# Turning a rounded numerical certificate into a proof: one C–C π bond and one lone pair of the molecule C#CN(C)N

The molecule C₃H₆N₂ (SMILES C#CN(C)N, with its heavy atoms numbered from the left). Bond lengths in Å: C1–C2 1.20. We keep 4 electrons in 3 localized RHF/6-31G orbitals, and freeze the other 34. Filled in the mean field: 1 = sp(N3), 2 = π(C1–C2). Empty: 3 = π*(C1–C2).

H = Σ h_pq E_pq + ½ Σ (pq|rs) (E_pq E_rs − δ_qr E_ps), where E_pq = a†_p↑ a_q↑ + a†_p↓ a_q↓. It is defined by these rounded integrals, in units of 10 millihartree, with h_pq = h_qp and (pq|rs) = (qp|rs) = (rs|pq). Any others are zero.
h11 = −168, h22 = −139, h33 = −106, h12 = −10, h13 = −4, h23 = 12
(11|11) = 68, (11|22) = 25, (11|33) = 32, (22|22) = 48, (22|33) = 47, (33|33) = 51
(12|12) = 1, (13|13) = 4, (23|23) = 13
(11|12) = 1, (11|13) = 11, (11|23) = −7, (22|13) = −5, (22|23) = 1, (33|12) = 1, (33|13) = −4, (33|23) = −2
(12|23) = −3, (13|23) = −1

Proved bounds are rounded outwards, and the gaps between them come from the printed numbers. Means, estimates and other approximate numbers below are rounded one at a time, so a list of them can miss its exact total in the last digit, and one that shows as zero may just be small.

Let E be the lowest energy of 4 electrons with total spin 0. A numerical solver can find a sum of squares that nearly equals H − L, but its output is inexact, so it proves nothing as it stands. The aim is to repair it while giving up as little of L as possible. We keep very few digits here, so that the cost of each step shows.

## A trial state

H is small enough to diagonalize numerically, so we use the ground state and its energy to choose a short trial state, allowing up to nine configurations and 30 determinants in all. For an upper bound, mix these configurations, where |↑↓2⟩ means a†_1↑ a†_2↓ a†_3↑ a†_3↓ acting on the vacuum, and so on:
φ1 = |220⟩
φ2 = |202⟩
φ3 = |022⟩
φ4 = |↑↓2⟩ − |↓↑2⟩
The determinant |220⟩ has the energy −2·168 − 2·139 + 68 + 48 + 4·25 − 2·1 = −400. By the Slater–Condon rules, the lower triangle of ⟨φi|H + 400|φj⟩ is
φ1: 0
φ2: 13, 91
φ3: 4, 1, 171
φ4: 2, −12, −14, 198
Take ψ = 50 φ1 − 7 φ2 − φ3 − φ4. Then ⟨ψ|H + 400|ψ⟩ = −5054 and ⟨ψ|ψ⟩ = 2552, so E ≤ −400 − 5054/2552 ≤ −401.98.

## The solver's answer

Let e_pqrs = E_pq E_rs − δ_qr E_ps, n_p = E_pp and T_pq = E_pq + E_qp, with numbers in place of subscripts, as in e1123, let N count the electrons, and let S² be the square of their total spin. P_pp = a_p↓ a_p↑ and P_pq = a_q↓ a_p↑ + a_p↓ a_q↑ remove singlet pairs. R_pq = (√2 a_q↑ a_p↑, a_q↓ a_p↑ + a_q↑ a_p↓, √2 a_q↓ a_p↓) removes a triplet pair. S_pq = ½ a_p† σ a_q, with σ the Pauli matrices, is a spin vector. Products of vectors are summed over their components. We give the solver a small penalty, refined over three runs, that favours using fewer operators. Here we let the solver use only one-electron operators and the adjoints of the P and R. The solver says that H − L ≈ Σ G_XY X†Y + Z, with L = −401.99, where
Z = (N − 4)(−82.8 + 8.7 n1 + 31.2 n2 + 32.2 n3 + 3.2 T12 − 3.5 T13 + 0.4 T23) + 8.5 S²
vanishes on the states in question. G should be positive semidefinite, which would make the first part a sum of squares. It has these blocks, shown by their lower triangles.

Block 1:
P11†: 63.2
P22†: 9.1, 1.3
P33†: 2.9, 0.4, 0.1
P12†: −1.8, −0.3, −0.1, 0.1
P13†: 13.8, 2, 0.6, −0.4, 3
P23†: 1.4, 0.2, 0.1, 0, 0.3, 0

Block 2:
n1: 0.1
E12: −1.4, 14.1
E13: −0.1, 3.6, 13.3
E21: 0.2, −2.1, −0.5, 0.3
n2: −0.1, 1.4, 0.1, −0.2, 0.1
E23: −0.3, 3.4, 0.8, −0.7, 0.1, 27
E31: 0, 0, 0.3, 0, 0, −0.5, 0
E32: 0, 0.4, −0.2, −0.1, 0, 3.8, −0.1, 0.5
n3: 0.1, −0.6, −0.4, 0.1, −0.1, −0.1, 0, 0, 0

Block 3:
S11: 0.1
S12: −0.9, 20.8
S13: −1, 13.5, 15.7
S21: −0.1, 2.6, 1.4, 0.3
S22: −0.3, 5, 5.2, 0.5, 2.1
S23: −0.3, 11.4, 2.9, 2, −0.6, 23.5
S31: 0, −0.1, −0.3, 0, −0.1, 0.4, 0
S32: 0, −1.3, −0.1, −0.3, 0.2, −3.3, −0.1, 0.5
S33: −0.1, 2.2, 0.9, 0.3, 0.1, 3.6, 0.1, −0.5, 0.6

## What is wrong with it

First, the identity isn't exact. To find the error ε = H − L − Z − Σ G X†Y, put everything in normal order, using
P_pr†P_qs = e_pqrs + e_psrq, halved for each P with two equal indices
E_qp†E_rs = e_pqrs + δ_qr E_ps
S_qp†S_rs = ¾ δ_qr E_ps − ¼ e_pqrs − ½ e_psrq
The adjoints of P and R give the same two-electron terms, along with one-electron terms and constants from their commutators. An operator and its adjoint have the same mean in a real state, so we count them together. For example, here are a few coefficients in H, less those in Z and in each block that has them:
e1111: 34 − 2.325 − 31.6 − 0.1 + 0.075 = 0.05
e1122: 25 − 35.65 − 0.1 + 0.2 + 10.4 = −0.15
e1221: 1 + 8.5 − 0.1 − 14.4 + 4.975 = −0.025
e1233: 2 − 6.4 − 0.6 + 1 + 4.05 = 0.05
e1333: −8 + 7 − 1.2 + 0.8 + 1.5 = 0.1
Altogether,
ε = −0.01 + 0.125 E11 − 0.25 E12 − 0.25 E13 + 0.175 E22 + 0.2 E23 − 0.025 E33 + 0.05 e1111 + 0.1 e1112 + 0.1 e1113 − 0.15 e1122 − 0.05 e1123 − 0.05 e1133 + 0.15 e1213 − 0.025 e1221 + 0.05 e1222 + 0.05 e1223 + 0.05 e1231 + 0.05 e1232 + 0.05 e1233 + 0.05 e1313 + 0.05 e1322 + 0.05 e1323 + 0.025 e1331 − 0.1 e1332 + 0.1 e1333 + 0.1 e2233 + 0.05 e2323 + 0.1 e2332 − 0.15 e2333 + 0.075 e3333

Second, an optimal G has eigenvalues at zero, and rounding pushes some of them below it. The blocks' lowest eigenvalues, rounded down and checked exactly, are −0.091, −0.139 and −0.098.

## The crudest repair

The mean of each E is at most 2 in size, and that of each e at most 4. Adding up the sizes of the coefficients gives ε ≥ −0.01 − 2·1.025 − 4·1.775 = −9.16. A block whose lowest eigenvalue is −η is at least −η Σ X†X, and each X†X is at most its largest eigenvalue:
block 1: Σ X†X ≤ 1 + 1 + 1 + 2 + 2 + 2 = 9
block 2: Σ X†X ≤ 4 + 2 + 2 + 2 + 4 + 2 + 2 + 2 + 4 = 24
block 3: Σ X†X ≤ 0.75 + 1.5 + 1.5 + 1.5 + 0.75 + 1.5 + 1.5 + 1.5 + 0.75 = 11.25
So E ≥ −401.99 − 9.16 − 9·0.091 − 24·0.139 − 11.25·0.098 = −416.4075.

## Using the number of pairs

That allows every term of ε to be as bad as the limits of 2 and 4 permit, all at once, although its mean in ψ is only about 0.13. A better way is to treat ε like a Hamiltonian. For a fixed number of particles it is a constant plus a sum over pairs, with its one-particle part shared among each particle's partners. So it is at least that constant, plus the number of singlet pairs times the lowest singlet eigenvalue of that two-particle matrix, and the same for triplets. Here the electrons form 3 singlet and 3 triplet pairs, and the 2 holes 1 and 0. With the eigenvalues rounded down,
by electrons, ε ≥ −0.01 − 3·0.108 − 3·0.074 = −0.556
by holes, ε ≥ 0.19 − 0.153 = 0.037

The same method applies to the sum of the terms −η Σ X†X, whose mean in ψ is about −2.05. By electrons, it is at least −0.819 − 3·0.556 + 3·0.084 = −2.235. By holes, it is at least −1.668 − 0.476 = −2.144. So E ≥ −401.99 + 0.037 − 2.144 = −404.097.

## Letting the pair blocks absorb the errors

An error only matters in the directions where G is nearly zero. Elsewhere G can absorb it for nothing. The blocks of P and R are themselves a two-particle matrix for electrons, and those of their adjoints are one for holes. So add ε, and the terms −η Σ X†X of all the other blocks, to one of these before taking its lowest eigenvalues.
With block 1, by holes, the sum is at least −1.478 − 0.508 = −1.986.
So E ≥ −401.99 − 1.986 = −403.976.

## Raising only the cheap diagonal entries

Adding η to every diagonal entry of a block costs η times the mean of Σ X†X. It may be cheaper to raise only the entries that its negative directions need, and among those to prefer an X†X with a small mean in ψ.
In block 2 the means are about 4.00, 0.00, 0.00, 0.04, 3.92, 0.04, 1.96, 1.96 and 0.08. Adding 0.12 for n1, 0.29 for E12, 0.03 for E21, 0.11 for n2, 0.03 for E31, 0.14 for E32 and 0.39 for n3 makes it positive.
In block 3 the means are about 0.00, 0.00, 0.00, 0.03, 0.00, 0.03, 1.47, 1.47 and 0.00. Adding 0.1 for S11, 0.19 for S21, 0.08 for S22, 0.09 for S31, 0.03 for S32 and 0.03 for S33 makes it positive.
With these in place of the terms in η, the sum by holes is at least −2.29 − 0.078 = −2.368. So E ≥ −401.99 − 2.368 = −404.358.

## Writing out the squares instead

Another way to make a block positive is to write it as explicit squares. Complete the square on its largest diagonal entry, round the coefficients, and repeat until only rounding errors are left. Squares are positive however they are rounded, and what is left of the block joins ε.
block 2: 27|E23 − 0.01 n1 + 0.13 E12 + 0.03 E13 − 0.03 E21 − 0.02 E31 + 0.14 E32|² + 13.6|E12 − 0.1 n1 + 0.26 E13 − 0.15 E21 + 0.1 n2 + 0.01 E31 − 0.01 E32 − 0.04 n3|² + 12.4|E13 + 0.02 n1 − 0.02 n2 + 0.02 E31 − 0.02 E32 − 0.02 n3|²
block 3: 23.5|S23 − 0.01 S11 + 0.49 S12 + 0.12 S13 + 0.09 S21 − 0.03 S22 + 0.02 S31 − 0.14 S32 + 0.15 S33|² + 15.4|S13 − 0.06 S11 + 0.79 S12 + 0.07 S21 + 0.34 S22 − 0.02 S31 + 0.02 S32 + 0.03 S33|² + 5.55|S12 − 0.01 S11 + 0.13 S21 + 0.22 S22 − 0.02 S31 + 0.01 S32 + 0.02 S33|²
With no terms in η, the sum by holes is then at least 0.07232 − 0.48 = −0.40768. So E ≥ −401.99 − 0.40768 = −402.39768.

## What each repair costs

| repair | loss from L, in millihartree |
| --- | --- |
| adding up the sizes | 144 |
| counting pairs | 21.1 |
| absorbing the errors | 19.9 |
| raising only the cheap entries | 23.7 |
| writing out the squares | 4.08 |

## Result

So, rounding outwards, −402.40 ≤ E ≤ −401.98 is proved for this Hamiltonian. The window is 0.42 wide (about 4.2 millihartree). Diagonalizing in floating point gives E ≈ −401.99, which isn't part of the proof.

# The same method for 4 electrons in 4 orbitals of N-methylacetamide with its C1–N bond stretched to 2.35 Å

N-methylacetamide (C₃H₇NO, SMILES CNC(C)=O, with its heavy atoms numbered from the left), with its C1–N bond stretched from 1.44 to 2.35 Å. Bond lengths in Å: N–C3 1.35; C3–O 1.21. We keep 4 electrons in 4 localized RHF/6-31G orbitals, and freeze the other 36. Filled in the mean field: 1 = σ(C1–N), 2 = π(C3–O). Empty: 3 = σ*(C1–N), 4 = π*(N–C3–O). Only the repulsion integrals that round to at least 20 millihartree in size are kept, and the mean field of the others is included in h.

H = Σ h_pq E_pq + ½ Σ (pq|rs) (E_pq E_rs − δ_qr E_ps), where E_pq = a†_p↑ a_q↑ + a†_p↓ a_q↓. It is defined by these rounded integrals, in units of 10 millihartree, with h_pq = h_qp and (pq|rs) = (qp|rs) = (rs|pq). Any others are zero.
h11 = −164, h22 = −152, h33 = −106, h44 = −112, h13 = 18, h24 = −5
(11|11) = 59, (11|22) = 22, (11|33) = 46, (11|44) = 30, (22|22) = 61, (22|33) = 19, (22|44) = 48, (33|33) = 52, (33|44) = 23, (44|44) = 53
(13|13) = 14, (24|24) = 13
(11|13) = −12, (11|24) = −3, (22|13) = −3, (22|24) = 11, (33|13) = 2, (33|24) = −2, (44|13) = −6, (44|24) = −3

Let E be the lowest energy of 4 electrons with total spin 0.

## A trial state

H is small enough to diagonalize numerically, so we use the ground state and its energy to choose a short trial state, allowing up to nine configurations and 30 determinants in all. For an upper bound, mix these configurations, where |↑2↓0⟩ means a†_1↑ a†_2↑ a†_2↓ a†_3↓ acting on the vacuum, and so on:
φ1 = |2200⟩
φ2 = |0220⟩
φ3 = |2002⟩
φ4 = |↑2↓0⟩ − |↓2↑0⟩
φ5 = |2↑0↓⟩ − |2↓0↑⟩
φ6 = |0022⟩
φ7 = |↑0↓2⟩ − |↓0↑2⟩
The determinant |2200⟩ has the energy −2·164 − 2·152 + 59 + 61 + 4·22 = −424. By the Slater–Condon rules, the lower triangle of ⟨φi|H + 424|φj⟩ is
φ1: 0
φ2: 14, 97
φ3: 13, 0, 104
φ4: 0, 28, 0, 106
φ5: 0, 0, −28, 0, 112
φ6: 0, 13, 14, 0, 0, 185
φ7: 0, 0, −12, 26, 0, 16, 298
Take ψ = 100 φ1 − 15 φ2 − 13 φ3 + 4 φ4 − 3 φ5 + 2 φ6 − φ7. Then ⟨ψ|H + 424|ψ⟩ = −40293 and ⟨ψ|ψ⟩ = 10450, so E ≤ −424 − 40293/10450 ≤ −427.85.

## The solver's answer

Here we let the solver use only the P and R and their adjoints. The solver says that H − L ≈ Σ G_XY X†Y + Z, with L = −428.88, where
Z = (N − 4)(−56.7 + 12.4 n1 + 5.8 n2 + 4.8 n3 + 15.7 n4 − 6 T13 − 3 T24) + 3.7 S²
vanishes on the states in question. G should be positive semidefinite, which would make the first part a sum of squares. It has these blocks, shown by their lower triangles.

Block 1:
P11: 1.3
P33: 7.7, 46.8
P13: 1.2, 7, 1.1

Block 2:
P22: 1
P44: 4.5, 25.8
P24: 1.4, −1.7, 16.7

Block 3:
P14: 0
P23: 0, 0.9
P34: −0.1, 0.7, 4

Block 4:
R13: 6.5

Block 5:
R23: 0.8
R34: −0.5, 0.3

Block 6:
R24: 5.8

Block 7:
P11†: 38.5
P33†: 6.3, 1.2
P13†: −7.1, 1, 23.2

Block 8:
P22†: 54
P44†: 8.5, 1.4
P24†: 12.6, 1.7, 5.8

Block 9:
P12†: 4.7
P14†: 0, 3.7
P23†: 1.5, 0, 6.1
P34†: 0, 0.2, −0.2, 0

Block 10:
R12†: 0.9
R23†: −1.5, 2.4

## What is wrong with it

First, the identity isn't exact. To find the error ε = H − L − Z − Σ G X†Y, put everything in normal order, using
P_pr†P_qs = e_pqrs + e_psrq, halved for each P with two equal indices
R_pr†R_qs = e_pqrs − e_psrq
For example, here are a few coefficients in H, less those in Z and in each block that has them:
e1133: 46 − 15.35 − 1.1 − 6.5 − 23.2 = −0.15
e2233: 19 − 8.75 − 0.9 − 0.8 − 6.1 − 2.4 = 0.05
e2244: 48 − 19.65 − 16.7 − 5.8 − 5.8 = 0.05
e2332: 3.7 − 0.9 + 0.8 − 6.1 + 2.4 = −0.1
e3333: 26 − 2.025 − 23.4 − 0.6 = −0.025
Altogether,
ε = 0.18 − 0.075 E11 + 0.2 E13 − 0.175 E22 + 0.2 E24 + 0.025 E33 − 0.075 E44 − 0.025 e1111 − 0.2 e1113 + 0.05 e1122 − 0.15 e1133 + 0.05 e1144 − 0.1 e1221 − 0.1 e1331 − 0.2 e1344 − 0.2 e1443 − 0.025 e2222 + 0.05 e2233 + 0.05 e2244 − 0.1 e2332 − 0.025 e3333 + 0.05 e3344 − 0.025 e4444

Second, an optimal G has eigenvalues at zero, and rounding pushes some of them below it. The blocks' lowest eigenvalues, rounded down and checked exactly, are −0.007, 0.039, −0.003, 6.5, −0.01, 5.8, −0.043, 0.032, −0.018 and −0.028.

## The crudest repair

Adding up the sizes of the coefficients gives ε ≥ 0.18 − 2·0.75 − 4·1.4 = −6.92. A block whose lowest eigenvalue is −η is at least −η Σ X†X, and each X†X is at most its largest eigenvalue:
block 1: Σ X†X ≤ 1 + 1 + 2 = 4
block 3: Σ X†X ≤ 2 + 2 + 2 = 6
block 5: Σ X†X ≤ 6 + 6 = 12
block 7: Σ X†X ≤ 1 + 1 + 2 = 4
block 9: Σ X†X ≤ 2 + 2 + 2 + 2 = 8
block 10: Σ X†X ≤ 6 + 6 = 12
So E ≥ −428.88 − 6.92 − 4·0.007 − 6·0.003 − 12·0.01 − 4·0.043 − 8·0.018 − 12·0.028 = −436.618.

## Using the number of pairs

That allows every term of ε to be as bad as the limits of 2 and 4 permit, all at once, although its mean in ψ is only about −0.03. A better way is to treat ε like a Hamiltonian. Here the electrons form 3 singlet and 3 triplet pairs, and the 4 holes 3 and 3. With the eigenvalues rounded down,
by electrons, ε ≥ 0.18 − 3·0.316 − 3·0.067 = −0.969
by holes, ε ≥ 0.38 − 3·0.31 − 3·0.1 = −0.85

The same method applies to the sum of the terms −η Σ X†X, whose mean in ψ is about −0.09. By electrons, it is at least −0.652 + 3·0.024 + 3·0.06 = −0.4. By holes, it is at least −0.166 − 3·0.068 − 3·0.04 = −0.49. So E ≥ −428.88 − 0.85 − 0.4 = −430.13.

## Letting the pair blocks absorb the errors

The blocks of P and R are themselves a two-particle matrix for electrons, and those of their adjoints are one for holes. So add ε, and the terms −η Σ X†X of all the other blocks, to one of these before taking its lowest eigenvalues.
With blocks 1, 2, 3, 4, 5 and 6, by electrons, the sum is at least −0.472 − 3·0.126 + 3·0.041 = −0.727.
With blocks 7, 8, 9 and 10, by holes, the sum is at least 0.214 − 3·0.118 − 3·0.077 = −0.371.
So E ≥ −428.88 − 0.371 = −429.251.
We try the remaining repairs only by holes.

## Raising only the cheap diagonal entries

In block 1 the means are about 0.97, 0.02 and 0.01. Adding 0.02 for P13 makes it positive.
In block 3 the means are about 0.03, 0.05 and 0.00. Adding 0.01 for P14 makes it positive.
In block 5 the means are about 0.14 and 0.00. Adding 0.02 for R34 makes it positive.
With these in place of the terms in η, the sum by holes is at least 0.2 − 3·0.099 − 3·0.077 = −0.328. So E ≥ −428.88 − 0.328 = −429.208.

## Writing out the squares instead

block 1: 46.8|P33 + 0.16 P11 + 0.15 P13|²
block 3: 4|P34 − 0.03 P14 + 0.18 P23|² + 0.77|P23 + 0.03 P14|²
block 5: 0.8|R23 − 0.63 R34|²
With no terms in η, the sum by holes is then at least 0.463014 − 3·0.212 − 3·0.114 = −0.514986. So E ≥ −428.88 − 0.514986 = −429.394986.

## What each repair costs

| repair | loss from L, in millihartree |
| --- | --- |
| adding up the sizes | 77.4 |
| counting pairs | 12.5 |
| absorbing the errors | 3.71 |
| raising only the cheap entries | 3.28 |
| writing out the squares | 5.15 |

## Result

So, rounding outwards, −429.21 ≤ E ≤ −427.85 is proved for this Hamiltonian. The window is 1.36 wide (about 14 millihartree). Diagonalizing in floating point gives E ≈ −427.87, which isn't part of the proof.